Band bottom of a rectangular array of dots and antidots with plane group p2mg

A particle in the infinite continuum has H = −∇²/(4π²) + V. The cell is spanned by perpendicular vectors of lengths 1 and 1.25. With centres in fractional coordinates, V = −1 in squares of side 0.22 (parallel to the axes) centred at (1/4, 1/4) and (3/4, 3/4); V = 1 in squares of side 0.16 (parallel to the axes) centred at (0, 1/2) and (1/2, 1/2); and V = 0 elsewhere. Bound its least energy E₀.

Bounds are rounded outwards (lower ones down, upper ones up), and each term in a sum's upper bound is rounded up. Percentage widths come from the printed numbers.

The squares fill f = 2×0.22²/1.25 ≈ 0.07744 and 2×0.16²/1.25 ≈ 0.04096 of the cell. So ⟨V⟩ ≈ −0.03648, its variance is σ² ≈ 0.1171, and −1 ≤ E₀ ≤ −0.0364. Wave vectors are listed in the reciprocal basis, so exp(2πi G·r) is periodic for integers G = (h, j), and |G|² = h² + 0.64j². The ground state is periodic, and every wave but the constant has kinetic energy t = |G|² ≥ 0.64. Temple's bound fails, since 0.64 − 1 doesn't exceed ⟨V⟩. Capping all those t at 0.64 lowers H to 0.64 + V minus 0.64 times the projector on the constant. So E is a lower bound if 0.64 + V − E is positive, with harmonic mean at least 0.64. At E = −0.4641 that mean is 1/(0.07744/0.1041 + 0.04096/2.1041 + 0.8816/1.1041) ≈ 0.64027.

The Fourier coefficients are V(G) = Σ V f F S, where F is the product of sin x/x at x = π × side × each Cartesian component of G, and S is the mean of exp(−2πi G·r) over the centres. Let w sum |V(G)|² over a set of equivalent G, so that by Parseval the w total σ². Among the first shells, it vanishes for (1, 0) and (1, 2). Off the constant, H ≥ t − 1, so by the Schur complement any E below −0.36 with Σ w/(t − 1 − E) ≤ ⟨V⟩ − E is a lower bound. Try E = −0.371, with F and w calculated from unrounded values:

G | count | t | F | S | w | w/(t − 0.629) ≤
(0, 1) | 2 | 0.64 | 0.950, 0.973 | 0, −1 | 0.0031784 | 0.28895
(1, 1) | 4 | 1.64 | 0.876, 0.933 | −1, 0 | 0.018407 | 0.01821
(0, 2) | 2 | 2.56 | 0.808, 0.896 | −1, 1 | 0.019713 | 0.01021
(2, 0) | 2 | 4 | 0.711, 0.840 | −1, 1 | 0.015996 | 0.00475
(2, 1) | 4 | 4.64 | 0.675, 0.817 | 0, −1 | 0.004484 | 0.00112
(0, 3) | 2 | 5.76 | 0.601, 0.774 | 0, −1 | 0.002013 | 0.00040

The remaining 0.0533, or 46% of σ², has t ≥ 6.56 and adds at most 0.00899. The total, 0.33263, is under ⟨V⟩ − E ≥ 0.33451, so E₀ ≥ −0.371, which beats −0.4641.

Now keep all waves below t = Λ, and write [g] for a function's matrix in them. Schur's bound subtracts ([V²] − [V]²)/(Λ − 1 − E) from [V]. Capping the kinetic energy at Λ replaces [V] by [1/(Λ + V − E)]⁻¹ − Λ + E, since a positive g is at least [1/g]⁻¹. Either way, E is a lower bound if t plus that matrix has no eigenvalue below E.

waves | Λ | Ritz (upper) | Schur | capped | width/(⟨V⟩ − E₀) | time
1 | 0.640 | −0.03 | −0.58 | −0.47 | 1232% | 3 ms
9 | 2.56 | −0.053 | −0.121 | −0.102 | 137% | 3 ms
23 | 6.56 | −0.067 | −0.080 | −0.079 | 34% | 4 ms
71 | 18.6 | −0.0717 | −0.0735 | −0.0734 | 4.8% | 11 ms
199 | 51.6 | −0.07208 | −0.07249 | −0.07248 | 1.1% | 46 ms
603 | 153 | −0.072198 | −0.072271 | −0.072271 | 0.20% | 0.5 s

So −0.072271 ≤ E₀ ≤ −0.072198. The table's percentages take ⟨V⟩ − E₀ as 0.035718. From 71 waves on, the width falls about as Λ^−1.5. The Ritz state has kinetic energy 0.041, and 14% and 2.4% of its weight in the two sets of squares, which fill 7.7% and 4.1%.

Second-order perturbation theory has Σw/t ≈ 0.004966 + 0.011224 + 0.007700 + 0.003999 + 0.000966 + 0.000349, plus at most 0.00813. Its energy, in [−0.0739, −0.0656], isn't placed on either side of E₀ by these bounds.

At other strengths:

V scaled by | ⟨V⟩ | capped, one wave | E₀ from 199 waves
−1 | 0.0365 | −0.4192 | [0.00471, 0.00509]
0.25 | −0.0091 | −0.0229 | [−0.01120, −0.01117]
1 | −0.0365 | −0.4641 | [−0.07248, −0.07208]
4 | −0.1459 | −3.4178 | [−1.026, −1.012]